A two-dimensional trion with unlike holes: bounding the mean distance of particle 2 from particle 3 from both sides by a moment bootstrap

Particles 1, 2 and 3 move in the xy plane with masses 2, 40 and 1 and charges 1, 1 and −1, and their centre of mass is at rest. The distances of 1 and 2 from 3 are a and b, and from each other u. Throughout, ∇² stands for Σ∇ᵢ²/mᵢ and ∇f·∇g for Σ∇ᵢf·∇ᵢg/mᵢ, summed over the moving particles. E is the ground-state energy. In units with ħ = 1, in which the Coulomb energy of unit charges at unit distance is 1,
  H = −∇²/2 + V, with V = −1/a − 1/b + 1/u.
Take it as known from a trial state that E ≤ −2.0197. The trial state's other means are not bounds, however. The task is to bound the mean distance of particle 2 from particle 3 in the exact state, without a basis set.

The configurations are |a − b| ≤ u ≤ a + b. The cosines of the triangle's angles at 1, 2 and 3 are c₁ = (a² + u² − b²)/(2au), c₂ = (b² + u² − a²)/(2bu) and c = (a² + b² − u²)/(2ab). The lowest state is unique and has no nodes, so it is a function of a, b and u. With Δ = ∇²,
  |∇a|² = 3/2, |∇b|² = 41/40, |∇u|² = 21/40, ∇a·∇b = c, ∇a·∇u = c₁/2, ∇b·∇u = c₂/40, Δa = 3/(2a), Δb = 41/(40b), Δu = 21/(40u).
The quantity to bound is the mean of O = b. In the trial state, which comes from a large variational calculation, this mean is about 0.58 (computed).

Let ψ be the lowest state, ⟨X⟩ the mean of X with weight |ψ|², and g = ∇ ln ψ. For any function f, ⟨f(H − E)⟩ = 0, which after integrating by parts reads
  ⟨f|g|²/2 + f(V − E) − Δf/4⟩ = 0.
For any vector field Y, integrating by parts gives
  ⟨Y·g + div Y/2⟩ = 0,
where div(h∇v) = ∇h·∇v + hΔv. Here Y and ∇f must stay bounded near the charges, have no jumps, and grow at most like a power, so that no boundary term is left. The bootstrap keeps a few of these identities, forgets that they come from a wave function, and allows any probability distribution of the configuration and of g that satisfies them. The bound is the most extreme mean of any allowed distribution. An identity that this distribution already satisfies can't improve it alone. One that it violates may not either, if other distributions tie with it. To prove a bound, add the identities with multipliers, so that f and Y become sums, and κ multiplies the virial theorem, ⟨|g|²/2 − V′/2⟩ = 0, where V′ is the derivative of V with respect to a dilation, which multiplies each term by its degree in length. Completing the square in g gives
  ⟨f(V − E) − κV′/2 − Δf/4 + div Y/2 − |Y|²/(2(f + κ))⟩ ≤ 0, provided that f ≥ 0 and f + κ ≥ 0.
As f ≥ 0, this stays true with E raised to −2.0197. Call the function in these brackets U. Then if O + U ≥ C everywhere, ⟨O⟩ ≥ C, and if O − U ≤ C everywhere, ⟨O⟩ ≤ C. “Proved” means that this was verified rigorously for all configurations by Bernstein subdivision. Proved bounds are rounded outwards. Limits are for ε → 0⁺, and a vanishing probability can still add to a mean that is large there. The distributions are rounded, so they meet even the kept identities only to within about 3% of their terms.

Each round scans a list of 28 simple identities (26 for the upper bound) for single additions, taking each f with its matching Y. It also looks for groups, by adding all the identities up to some degree and, if they gain, dropping the least useful in turn. It sets aside additions that gain too little, are numerically doubtful, or would bring more than 8 new identities or 18 in all. Of the rest it keeps the one with the largest estimate of ln(old gap/new gap)/(n + 1), even if another has a better bound. Here n is the number of identities added, and the gap is to the trial state's mean of O. Any other additions shown are picked afterwards, and only if their bounds are worse and don't nearly tie. The tests on the distributions also come afterwards, and play no part in the choice.

First the lower bound. Start with (1), (2) and (3):
  (1) f = 1: ⟨|g|²⟩/2 − ⟨1/a⟩ − ⟨1/b⟩ + ⟨1/u⟩ − E = 0.
  (2) Y = ∇a: ⟨∇a·g⟩ + 3⟨1/a⟩/4 = 0.
  (3) Y = ∇b: ⟨∇b·g⟩ + 41⟨1/b⟩/80 = 0.
With f = 0.004 and Y = 0.006∇a + 0.02∇b, ⟨O⟩ ≥ 0.07 is proved.

Round 1. Some of the candidate identities:
  (4) The virial theorem, from ⟨[H, G]⟩ = 0 for the generator G of dilations: ⟨|g|²⟩/2 − ⟨1/a⟩/2 − ⟨1/b⟩/2 + ⟨1/u⟩/2 = 0.
  (5) f = b: ⟨b|g|²⟩/2 − 41⟨1/b⟩/160 − 1 − ⟨b/a⟩ + ⟨b/u⟩ − E⟨b⟩ = 0.
  (6) Y = b∇a: ⟨b∇a·g⟩ + 3⟨b/a⟩/4 + ⟨c⟩/2 = 0.
  (7) Y = b∇b: ⟨b∇b·g⟩ + 41/40 = 0.
Adding identities to those kept so far would give (computed):
  (4): ⟨O⟩ ≥ 0.16
  (5), (6) and (7): ⟨O⟩ ≥ 0.13
Keep (4). With f = 0, Y = 0.02∇a + 0.08∇b and κ = 0.03, ⟨O⟩ ≥ 0.14 is proved.

Round 2. Some of the candidate identities:
  (8) f = b²: ⟨b²|g|²⟩/2 − 41/40 − ⟨b²/a⟩ + ⟨b²/u⟩ − ⟨b⟩ − E⟨b²⟩ = 0.
  (9) Y = b²∇a: ⟨b²∇a·g⟩ + 3⟨b²/a⟩/4 + ⟨bc⟩ = 0.
  (10) Y = b²∇b: ⟨b²∇b·g⟩ + 123⟨b⟩/80 = 0.
  (11) f = u: ⟨u|g|²⟩/2 − 21⟨1/u⟩/160 + 1 − ⟨u/a⟩ − ⟨u/b⟩ − E⟨u⟩ = 0.
  (12) Y = u∇a: ⟨u∇a·g⟩ + 3⟨u/a⟩/4 + ⟨c₁⟩/4 = 0.
  (13) Y = u∇b: ⟨u∇b·g⟩ + 41⟨u/b⟩/80 + ⟨c₂⟩/80 = 0.
  (14) f = au: ⟨au|g|²⟩/2 − 21⟨a/u⟩/160 − 3⟨u/a⟩/8 + ⟨a⟩ − ⟨au/b⟩ − ⟨u⟩ − ⟨c₁⟩/4 − E⟨au⟩ = 0.
  (15) Y = au∇a: ⟨au∇a·g⟩ + 3⟨u⟩/2 + ⟨ac₁⟩/4 = 0.
  (16) Y = au∇b: ⟨au∇b·g⟩ + 41⟨au/b⟩/80 + ⟨ac₂⟩/80 + ⟨uc⟩/2 = 0.
  (17) Y = ∇u: ⟨∇u·g⟩ + 21⟨1/u⟩/80 = 0.
  (18) Y = u∇u: ⟨u∇u·g⟩ + 21/40 = 0.
  (19) f = a: ⟨a|g|²⟩/2 − 3⟨1/a⟩/8 − 1 − ⟨a/b⟩ + ⟨a/u⟩ − E⟨a⟩ = 0.
  (20) Y = a∇a: ⟨a∇a·g⟩ + 3/2 = 0.
  (21) Y = a∇b: ⟨a∇b·g⟩ + 41⟨a/b⟩/80 + ⟨c⟩/2 = 0.
  (22) Y = a∇u: ⟨a∇u·g⟩ + 21⟨a/u⟩/80 + ⟨c₁⟩/4 = 0.
Adding identities to those kept so far would give (computed):
  (8), (9) and (10): no gain (meaning under about 1% of what is left to gain)
  (11), (12) and (13): no gain
  (14), (15) and (16): no gain
  (17): no gain
  (7), (11), (12), (18), (19), (20), (21) and (22): ⟨O⟩ ≥ 0.36
Keep (7), (11), (12), (18), (19), (20), (21) and (22). Leaving one of them out would give, for example (computed):
  (7), (11), (12), (18), (19), (21) and (22) alone: ⟨O⟩ ≥ 0.20
  (7), (11), (12), (18), (19), (20) and (21) alone: ⟨O⟩ ≥ 0.33
With f = 0.145a + 0.06u, Y = (0.145 − 0.08a + 0.081u)∇a + (0.14 + 0.4a + 0.24b)∇b + (0.29u − 0.2a)∇u and κ = 0.1, ⟨O⟩ ≥ 0.35 is proved.

Round 3. Adding identities to those kept so far would give (computed):
  (6): no gain
  (5) and (6): no gain
  (8), (9) and (10): ⟨O⟩ ≥ 0.407
  (17): no gain
  (8), (9), (14), (16) and (17): ⟨O⟩ ≥ 0.447
Keep (8), (9), (14), (16) and (17). Leaving one of them out would give, for example (computed):
  (8), (9), (14) and (16) alone: ⟨O⟩ ≥ 0.416
With f = 0.214a + 0.093u + 0.071au + 0.061b², Y = (0.29 − 0.116a + 0.133u + 0.1b²)∇a + (0.244 + 0.6a + 0.49b + 0.14au)∇b + (−0.3 − 0.5a + 0.86u)∇u and κ = 0.25, ⟨O⟩ ≥ 0.442 is proved.
One more round was tried, but did not end in a better proved bound.

Now the upper bound. Start with (1), (2) and (3).
No bound is found with these alone, so the search first adds (8), (9) and (10).
With f = 0.22 + 0.6b² and Y = (0.3 + 0.8b²)∇a + (0.44 + 0.2b²)∇b, ⟨O⟩ ≤ 1.78 is proved.

Round 1. Adding identities to those kept so far would give (computed):
  (11) and (13): ⟨O⟩ ≤ 1.10
  (4): ⟨O⟩ ≤ 1.72
  (6): no gain
Keep (11) and (13). With f = 0.0204 + 0.1537u + 0.59b² and Y = (0.193 + 0.85b²)∇a + (0.04 + 0.3u + 0.17b²)∇b, ⟨O⟩ ≤ 1.11 is proved.
The allowed distribution with the largest ⟨O⟩ is about this one (computed), which no wave function has:
  probability 0.55 at a = 6.37, b = 1.15, u = 5.22 (in line on the same side of 3), with g = −0.822∇a − 1.14∇b
  probability 0.45 at a = 0.28, b = 1.03, u = 1.31 (in line on opposite sides of 3), with g = −1.29∇a − 0.724∇b
  probability 7.2ε² at a = 1/ε + ε, b = ε, u = 1/ε (particle 2 at 3, particle 1 far away, in line on the same side of 3), with g = −1.95∇b
  probability 0.77ε at a = ε, b = 1.6 + ε, u = 1.6 (particle 1 at 3, in line on the same side of 3), with g = −1.33∇a − 0.538∇b
  probability 0.73ε at a = 0.3 + ε, b = ε, u = 0.3 (particle 2 at 3, in line on the same side of 3), with g = −2.9∇a − 1.95∇b
  probability 0.22ε² at a = ε, b = ε + ε², u = ε² (both at 3, in line on the same side of 3), with g = −9.46∇a − 2∇b
  probability 0.073ε² at a = 1/ε, b = 2/ε, u = 1/ε (both far away, in line on the same side of 3), with g = −1.44∇a − 0.29∇b

Round 2. Some of the candidate identities, tested on this distribution with E = −2.0197:
  (7) as above.
    Here the left side is −1.01 + 1.03 ≈ 0.02.
  (17) as above.
    Here the left side is −0.509 + 0.176 ≈ −0.333.
  (19) as above.
    Here the left side is 7.5 − 0.9 − 1.0 − 10.6 + 0.8 + 7.3 ≈ 3.1.
  (20) as above.
    Here the left side is −8.47 + 1.50 ≈ −6.97.
  (21) as above.
    Here the left side is −6.90 + 5.43 + 0.05 ≈ −1.42.
  (12) as above.
    Here the left side is −7.53 + 2.84 + 0.25 ≈ −4.44.
Adding identities to those kept so far would give (computed):
  (7): no gain
  (17): ⟨O⟩ ≤ 1.04
  (19), (20) and (21): ⟨O⟩ ≤ 0.97
  (12): ⟨O⟩ ≤ 1.08
  (20): ⟨O⟩ ≤ 1.06
  (12) and (20): ⟨O⟩ ≤ 0.93
Keep (12) and (20). With f = 0.06 + 0.153u + 0.53b² and Y = (0.17 − 0.1a + 0.1u + 0.74b²)∇a + (0.12 + 0.3u + 0.18b²)∇b, ⟨O⟩ ≤ 0.95 is proved.
The allowed distribution with the largest ⟨O⟩ is about this one (computed), which no wave function has:
  probability 0.805 at a = 0.73, b = 0.97, u = 1.34 (103° apart as seen from 3), with g = −1.21∇a − 0.905∇b
  probability 0.11 at a = 2.3, b = 0.25, u = 2.05 (in line on the same side of 3), with g = −0.47∇a − 1.83∇b
  probability 0.085 at a = 0.07, b = 1.36, u = 1.29 (in line on the same side of 3), with g = −1.34∇a − 0.679∇b
  probability 0.57ε at a = 0.8 + ε, b = ε, u = 0.8 (particle 2 at 3, in line on the same side of 3), with g = −0.932∇a − 1.97∇b
  probability 0.37ε² at a = 1/ε + ε, b = ε, u = 1/ε (particle 2 at 3, particle 1 far away, in line on the same side of 3), with g = −1.96∇b
  probability 0.081ε² at a = 1/ε, b = 2/ε, u = 1/ε (both far away, in line on the same side of 3), with g = −1.4∇a − 0.34∇b
  probability 0.028ε at a = 1/ε, b = 0.33, u = 1/ε + 0.33 (particle 1 far away, in line on opposite sides of 3), with g = −1.96∇b

Round 3. Some of the candidate identities, tested on this distribution with E = −2.0197:
  (18) as above.
    Here the left side is −0.456 + 0.525 ≈ 0.069.
  (5) as above.
    Here the left side is 1.35 − 0.49 − 1.00 − 2.73 + 0.69 + 1.87 ≈ −0.31.
  (6) as above.
    Here the left side is −1.64 + 2.05 + 0.006 ≈ 0.42.
  (22) as above.
    Here the left side is −0.309 + 0.149 + 0.149 ≈ −0.011.
  (19) as above.
    Here the left side is 1.51 − 0.89 − 1.00 − 2.53 + 0.57 + 1.77 ≈ −0.57.
  (21) as above.
    Here the left side is −1.05 + 1.30 + 0.006 ≈ 0.26.
  (23) Y = b∇u: ⟨b∇u·g⟩ + 21⟨b/u⟩/80 + ⟨c₂⟩/80 = 0.
    Here the left side is −0.280 + 0.180 + 0.008 ≈ −0.092.
Adding identities to those kept so far would give (computed):
  (22): no gain
  (19) and (21): ⟨O⟩ ≤ 0.87
  (5), (6), (18), (22) and (23): ⟨O⟩ ≤ 0.79
  (21): ⟨O⟩ ≤ 0.91
  (18): no gain
Keep (5), (6), (18), (22) and (23). Leaving one of them out would give, for example (computed):
  (5), (6), (18) and (22) alone: ⟨O⟩ ≤ 0.83
  (5), (6), (18) and (23) alone: ⟨O⟩ ≤ 0.85
With f = 0.053 + 0.16b + 0.287u + 0.393b² and Y = (0.071 − 0.17a + 0.44b + 0.172u + 0.53b²)∇a + (0.186 + 0.56u + 0.08b²)∇b + (−0.7a − 0.5b + 0.83u)∇u, ⟨O⟩ ≤ 0.8 is proved.
One more round was tried, but did not end in a better proved bound.

Together, 0.442 ≤ ⟨O⟩ ≤ 0.8.